Choosing moments to bound the energy of 1,4-naphthoquinodimethane in the Hubbard model

The molecule is C₁₂H₁₀, with the SMILES C=C1C=CC(=C)C2=CC=CC=C12. Its 12 carbons, numbered in that order, have one π orbital each, and the 13 bonds are 1–2–3–4–5–6, 7–8–9–10–11–12, 2–12, 5–7 and 7–12. The Hamiltonian is H = −t Σ hᵢⱼ + U Σ nᵢ↑nᵢ↓, where hᵢⱼ = Σσ (c†ᵢσ cⱼσ + h.c.) hops along a bond. Here t = 1 and U = 8, so energies are in units of t.

E₀ is the lowest energy of this finite lattice model with 12 π electrons. Which of 12 families of constraints raise a lower bound on it most?

Bounds are rounded outwards (lower ones down, upper ones up), and in the table of candidates, shares between 1.5% and 2% are rounded down. Unless stated otherwise, gaps and percentages come from the printed numbers.

The Hückel levels are ±2.393, ±1.698, ±1.587, ±1, ±0.863 and ±0.359, so 12 free electrons close a shell below a gap of 0.718, at a total of −15.80. With the interaction, the best determinant found, which breaks spin symmetry with |n↑ − n↓| up to 0.97, gives E₀ ≤ −3.181, and a Lanczos vector of spin 0 over 853,776 determinants gives E₀ ≤ −4.164. Their difference, 0.983, serves as the correlation energy.

A ground state makes the matrix ⟨A†B⟩ positive semidefinite for A, B in any list of operators, and has ⟨A†(Σnᵢ − 12)⟩ = 0, so the least ⟨H⟩ under these conditions is a lower bound. The first list has 1, cᵢσ, nᵢ, nᵢ↑nᵢ↓, cᵢ↑cᵢ↓, the spins Sᵢ and their adjoints. Averaging over spin rotations, particle–hole conjugation and the symmetry (1↔6, 2↔5, 3↔4, 7↔12, 8↔11, 9↔10) leaves 171 unknown moments, and the bound is −15.800, which up to rounding is no better than dropping the interaction. No state has the optimal moments found. They make atom 2 empty, single and double with probabilities p₀ = 0.000, p₁ = 1.000 and p₂ = 0.000, for which Cauchy–Schwarz limits √(⟨h₁₂⟩² + ⟨h₂₃⟩² + ⟨h₂,₁₂⟩²) to √(8p₁)(√p₀ + √p₂) = 0.00, yet they have √(1.579² + 0.909² + 0.786²) = 1.98.

At atom 2 the equations of motion are
  [c₂↑, H] = −c₁↑ − c₃↑ − c₁₂↑ + 8n₂↓c₂↑,
  [n₂↓c₂↑, H] = 8n₂↓c₂↑ − (n₂↓c₁↑ − S⁻₂c₁↓ + c†₁↓c₂↑c₂↓) − (n₂↓c₃↑ − S⁻₂c₃↓ + c†₃↓c₂↑c₂↓) − (n₂↓c₁₂↑ − S⁻₂c₁₂↓ + c†₁₂↓c₂↑c₂↓).
They suggest some of these 12 candidates, each taken together with adjoints, spin-rotated images and i ↔ j:
- Hubbard operators: nᵢ↓cᵢ↑ on the 12 atoms
- hops: Σσ c†ᵢσ cⱼσ on the 13 bonds
- spin-flip hops: c†ᵢ↑cⱼ↓ on the 13 bonds
- spin-dressed electrons: Sᶻᵢcⱼ↑ + S⁻ᵢcⱼ↓ on the 13 bonds
- charge-dressed electrons: nᵢcⱼ↑ on the 13 bonds
- pair-dressed holes: c†ⱼ↓cᵢ↑cᵢ↓ on the 13 bonds
- electron triples: cᵢ↑cᵢ↓cⱼ↑ on the 13 bonds
- spin twists: Sᵢ×Sⱼ on the 13 bonds
- distant spin dressings: Sᶻᵢcₖ↑ + S⁻ᵢcₖ↓ on the 18 pairs i, k two bonds apart
- distant hops: c†ᵢσ cₖσ′ on the 18 pairs i, k two bonds apart
- two-site density matrices: ρ ⪰ 0 on the 13 bonds
- three-site density matrices: ρ ⪰ 0 on the 18 connected triples

Each round tries every candidate left. The table gives the share of the remaining gap that it closes, and the best is kept. A row ends when its family is kept. We stop after six rounds. Figures for sets whose bounds aren't printed use unrounded values.

candidate | round 1 | round 2 | round 3 | round 4 | round 5 | round 6
Hubbard operators | 89%
hops | 64% | 0% | 0% | 0% | 0.2% | 0.2%
spin-flip hops | 1% | 0% | 13% | 1% | 1% | 1.6%
spin-dressed electrons | 0% | 53%
charge-dressed electrons | 80% | 20% | 2% | 3% | 3% | 11%
pair-dressed holes | 59% | 5% | 1% | 1.9% | 1.8% | 15%
electron triples | 0% | 0% | 0% | 0% | 0% | 0%
spin twists | 0% | 0% | 35% | 3%
distant spin dressings | 0% | 18% | 53%
distant hops | 0% | 0% | 34% | <0.1% | 1% | 1%
two-site density matrices | 46% | 0% | 0.1% | 0.5% | 1% | 0%
three-site density matrices | 85% | 25% | 41% | 1.6% | 3%

round | added | moments | largest block | seconds for the kept set | E₀ ≥ | gap/correlation energy
1 | Hubbard operators | 222 | 12 | 0.1 | −5.483 | 134%
2 | spin-dressed electrons | 426 | 25 | 0.3 | −4.787 | 63%
3 | distant spin dressings | 954 | 43 | 1.2 | −4.456 | 30%
4 | spin twists | 997 | 43 | 1.6 | −4.446 | 29%
5 | three-site density matrices | 1231 | 43 | 2.9 | −4.437 | 28%
6 | pair-dressed holes | 1660 | 56 | 4.9 | −4.396 | 24%

The spin-dressed electrons work together with the Hubbard operators: they raise the bound by under 0.001 in round 1, but by 0.696 in round 2. Once the Hubbard operators are in, the gain from three-site density matrices falls from 9.943 to 0.330. Leaving one family out of the final set multiplies its gap by 4.3 (Hubbard operators), 2.5 (spin-dressed electrons), 1.35 (distant spin dressings), 1.06 (spin twists), 1.19 (three-site density matrices) and 1.18 (pair-dressed holes).

Here are some uncertified moments of the optima found, beside the symmetry-averaged trial state's. Spin correlations are left out where the energy needn't fix them yet.

moment | round 1 | round 2 | round 6 | trial state
⟨n₁↑n₁↓⟩ | 0.021 | 0.022 | 0.023 | 0.024
⟨n₂↑n₂↓⟩ | 0.057 | 0.053 | 0.051 | 0.048
⟨n₃↑n₃↓⟩ | 0.040 | 0.040 | 0.040 | 0.037
⟨n₇↑n₇↓⟩ | 0.054 | 0.052 | 0.052 | 0.049
⟨n₈↑n₈↓⟩ | 0.040 | 0.040 | 0.041 | 0.039
⟨h₁₂⟩ | 0.774 | 0.716 | 0.714 | 0.764
⟨h₂₃⟩ | 0.714 | 0.633 | 0.548 | 0.472
⟨h₂,₁₂⟩ | 0.668 | 0.568 | 0.515 | 0.440
⟨h₃₄⟩ | 0.780 | 0.756 | 0.786 | 0.772
⟨h₇₈⟩ | 0.727 | 0.687 | 0.662 | 0.620
⟨S₁·S₂⟩ | – | −0.511 | −0.492 | −0.550
⟨S₂·S₃⟩ | – | −0.414 | −0.278 | −0.236
⟨S₂·S₁₂⟩ | – | −0.346 | −0.227 | −0.197
⟨S₃·S₄⟩ | – | −0.540 | −0.532 | −0.553

The mean occupations per one-electron orbital, each rounded on its own, are:

level | round 1 | round 2 | round 6 | trial state
−2.393 | 1.767 | 1.681 | 1.631 | 1.623
−1.698 | 1.647 | 1.589 | 1.560 | 1.539
−1.587 | 1.622 | 1.561 | 1.532 | 1.489
−1.000 | 1.447 | 1.441 | 1.448 | 1.394
−0.863 | 1.396 | 1.396 | 1.396 | 1.358
−0.359 | 1.177 | 1.203 | 1.230 | 1.230
0.359 | 0.823 | 0.797 | 0.771 | 0.770
0.863 | 0.604 | 0.604 | 0.604 | 0.642
1.000 | 0.553 | 0.559 | 0.552 | 0.606
1.587 | 0.378 | 0.439 | 0.468 | 0.511
1.698 | 0.353 | 0.411 | 0.440 | 0.461
2.393 | 0.233 | 0.319 | 0.368 | 0.377

With the multipliers checked in interval arithmetic, the families kept give −4.396 ≤ E₀ ≤ −4.164. For other values of U, here is the bracket with the first list and Hubbard operators, and the share of it that one more family closes.

U | 1 | 2 | 4 | 16
E₀ ≤ | −13.029 | −10.712 | −7.356 | −2.162
E₀ ≥ | −13.191 | −11.219 | −8.475 | −3.082
hops | 0% | 0% | 0% | 0%
spin-flip hops | 0% | 0% | 0% | 0%
spin-dressed electrons | 54% | 55% | 52% | 56%
charge-dressed electrons | 23% | 21% | 20% | 17%
pair-dressed holes | 12% | 9% | 7% | 2%
electron triples | 0% | 0% | 0% | 0%
spin twists | 0% | 0% | 0% | 0%
distant spin dressings | 35% | 31% | 24% | 10%
distant hops | 0% | 0% | 0% | 0%
two-site density matrices | 0% | 0% | 0% | 0%
three-site density matrices | 6% | 9% | 16% | 34%